Casimir bounds for a Heisenberg magnet on a graph of six sites and six bonds

Site i has spin sᵢ and spin vector Sᵢ (ħ = 1). Enclose the lowest eigenvalue E₀ of
  (a) H = 4S₁·S₂ + 4S₂·S₃ + 4S₂·S₄ + 4S₂·S₅ + 4S₂·S₆ + S₅·S₆, with all spins 1/2
  (b) H = S₁·S₂ + S₂·S₃ + S₂·S₄ + S₂·S₅ + S₂·S₆ + 2S₅·S₆, with all spins 1/2
  (c) H = 3S₁·S₂ + 3S₂·S₃ + 3S₂·S₄ + 5S₂·S₅ + 5S₂·S₆ + 5S₅·S₆, with all spins 1/2
  (d) H = 2S₁·S₂ + 2S₂·S₃ + 2S₂·S₄ + 3S₂·S₅ + 3S₂·S₆ + 3S₅·S₆, with all spins 1

(a) Giving each term its own lowest eigenvalue, E₀ ≥ −63/4. Larger blocks can do better, and the addition of angular momenta solves some of them.

If the spins of two groups of sites add up to p ≥ q, the scalar product of their spin vectors is at least −q(p + 1). Allowing stars (a site with some of its neighbours), write H as the sum of the left sides in
  S₅·S₆ ≥ −(1/2)·(3/2) = −3/4
  4S₂·(S₁ + S₃ + S₄ + S₅ + S₆) ≥ −4·(1/2)·(7/2) = −7
So E₀ ≥ −31/4 = −7.75.

Over all pairs of a group with total spin S, Σ Sᵢ·Sⱼ = [S(S+1) − Σ sᵢ(sᵢ+1)]/2. Allowing fully connected groups, write H as the sum of the left sides in
  S₂·(S₁ + S₃ + S₄) ≥ −(1/2)·(5/2) = −5/4
  3S₂·(S₁ + S₃ + S₄ + S₅ + S₆) ≥ −3·(1/2)·(7/2) = −21/4
  S₂·S₅ + S₂·S₆ + S₅·S₆ ≥ (3/4 − 3·(3/4))/2 = −3/4
The shared terms add up: 1 + 3 = 4 for S₁·S₂, S₂·S₃, S₂·S₄; 3 + 1 = 4 for S₂·S₅, S₂·S₆. So E₀ ≥ −29/4 = −7.25.

For an upper bound, take the state with
  S₁ + S₃ + S₄ + S₅ + S₆ (spin 5/2) and S₂ coupled to spin 2 up, with scalar product −7/4 and ⟨S₁ᶻ⟩ = ⟨S₃ᶻ⟩ = ⟨S₄ᶻ⟩ = ⟨S₅ᶻ⟩ = ⟨S₆ᶻ⟩ = 7/15, ⟨S₂ᶻ⟩ = −1/3
In a group of sites at its largest spin p, Sᵢ acts as sᵢ/p times the group's spin, and an inner bond gives sᵢsⱼ. The moments follow from a rule: if spins p and q are coupled to total spin S with Sᶻ = S, the first has the mean z component [S(S+1) + p(p+1) − q(q+1)]/(2S + 2). This gives ⟨H⟩ = 4·(−7/20) + 4·(−7/20) + 4·(−7/20) + 4·(−7/20) + 4·(−7/20) + 1/4 = −27/4 = −6.75.

Hence −7.25 ≤ E₀ ≤ −6.75, a gap of 7.4% of the trial energy's depth below the spectrum's mean (at 0). Numerically (uncertified) E₀ ≈ −6.7500, so the lower bound has all of the slack.

(b) Term by term, E₀ ≥ −21/4.

Allowing stars, write H as the sum of the left sides in
  2S₅·S₆ ≥ −2·(1/2)·(3/2) = −3/2
  S₂·(S₁ + S₃ + S₄ + S₅ + S₆) ≥ −(1/2)·(7/2) = −7/4
So E₀ ≥ −13/4 = −3.25.

Allowing fully connected groups, write H as the sum of the left sides in
  S₅·S₆ ≥ −3/4
  S₂·(S₁ + S₃ + S₄) ≥ −5/4
  S₂·S₅ + S₂·S₆ + S₅·S₆ ≥ −3/4
Here 1 + 1 = 2 for S₅·S₆. So E₀ ≥ −11/4 = −2.75.

For an upper bound, take the state with
  S₁ + S₃ + S₄ (spin 3/2) and S₂ coupled to spin 1 up, with scalar product −5/4 and ⟨S₁ᶻ⟩ = ⟨S₃ᶻ⟩ = ⟨S₄ᶻ⟩ = 5/12, ⟨S₂ᶻ⟩ = −1/4
  the singlet S₅·S₆ = −3/4
A bond between separate factors of the state gives ⟨Sᵢᶻ⟩⟨Sⱼᶻ⟩. This gives ⟨H⟩ = −5/12 − 5/12 − 5/12 + 2·(−3/4) = −11/4 = −2.75. The bounds meet, so E₀ = −11/4 = −2.75.

(c) Term by term, E₀ ≥ −18.

Allowing stars, write H as the sum of the left sides in
  S₅·S₆ ≥ −3/4
  3S₂·(S₁ + S₃ + S₄ + S₅ + S₆) ≥ −3·(1/2)·(7/2) = −21/4
  2S₅·(S₂ + S₆) ≥ −2·(1/2)·2 = −2
  2S₆·(S₂ + S₅) ≥ −2
Here 1 + 2 + 2 = 5 for S₅·S₆; 3 + 2 = 5 for S₂·S₅, S₂·S₆. So E₀ ≥ −10.

Allowing fully connected groups, write H as the sum of the left sides in
  3S₂·(S₁ + S₃ + S₄) ≥ −3·(1/2)·(5/2) = −15/4
  5[S₂·S₅ + S₂·S₆ + S₅·S₆] ≥ 5(3/4 − 3·(3/4))/2 = −15/4
So E₀ ≥ −15/2 = −7.5.

For an upper bound, take the state with
  S₁ + S₃ + S₄ (spin 3/2) and S₂ coupled to spin 1 up, with scalar product −5/4 and ⟨S₁ᶻ⟩ = ⟨S₃ᶻ⟩ = ⟨S₄ᶻ⟩ = 5/12, ⟨S₂ᶻ⟩ = −1/4
  the singlet S₅·S₆ = −3/4
This gives ⟨H⟩ = 3·(−5/12) + 3·(−5/12) + 3·(−5/12) + 5·(−3/4) = −15/2 = −7.5. The bounds meet, so E₀ = −15/2 = −7.5.

(d) Term by term, E₀ ≥ −30.

Allowing stars, write H as the sum of the left sides in
  S₅·S₆ ≥ −1·2 = −2
  2S₂·(S₁ + S₃ + S₄ + S₅ + S₆) ≥ −2·1·6 = −12
  S₅·(S₂ + S₆) ≥ −1·3 = −3
  S₆·(S₂ + S₅) ≥ −3
Here 1 + 1 + 1 = 3 for S₅·S₆; 2 + 1 = 3 for S₂·S₅, S₂·S₆. So E₀ ≥ −20.

Allowing fully connected groups, write H as the sum of the left sides in
  2S₂·(S₁ + S₃ + S₄) ≥ −2·1·4 = −8
  3[S₂·S₅ + S₂·S₆ + S₅·S₆] ≥ 3(0 − 3·2)/2 = −9
So E₀ ≥ −17.

For an upper bound, take the state with
  S₁ + S₃ + S₄ (spin 3) and S₂ coupled to spin 2 up, with scalar product −4 and ⟨S₁ᶻ⟩ = ⟨S₃ᶻ⟩ = ⟨S₄ᶻ⟩ = 8/9, ⟨S₂ᶻ⟩ = −2/3
  the singlet S₅·S₆ = −2
This gives ⟨H⟩ = 2·(−4/3) + 2·(−4/3) + 2·(−4/3) + 3·(−2) = −14.

Hence −17 ≤ E₀ ≤ −14, a gap of 21% of the trial energy's depth below the spectrum's mean (at 0). Numerically E₀ ≈ −14.3290, so the lower bound has 89% of the slack.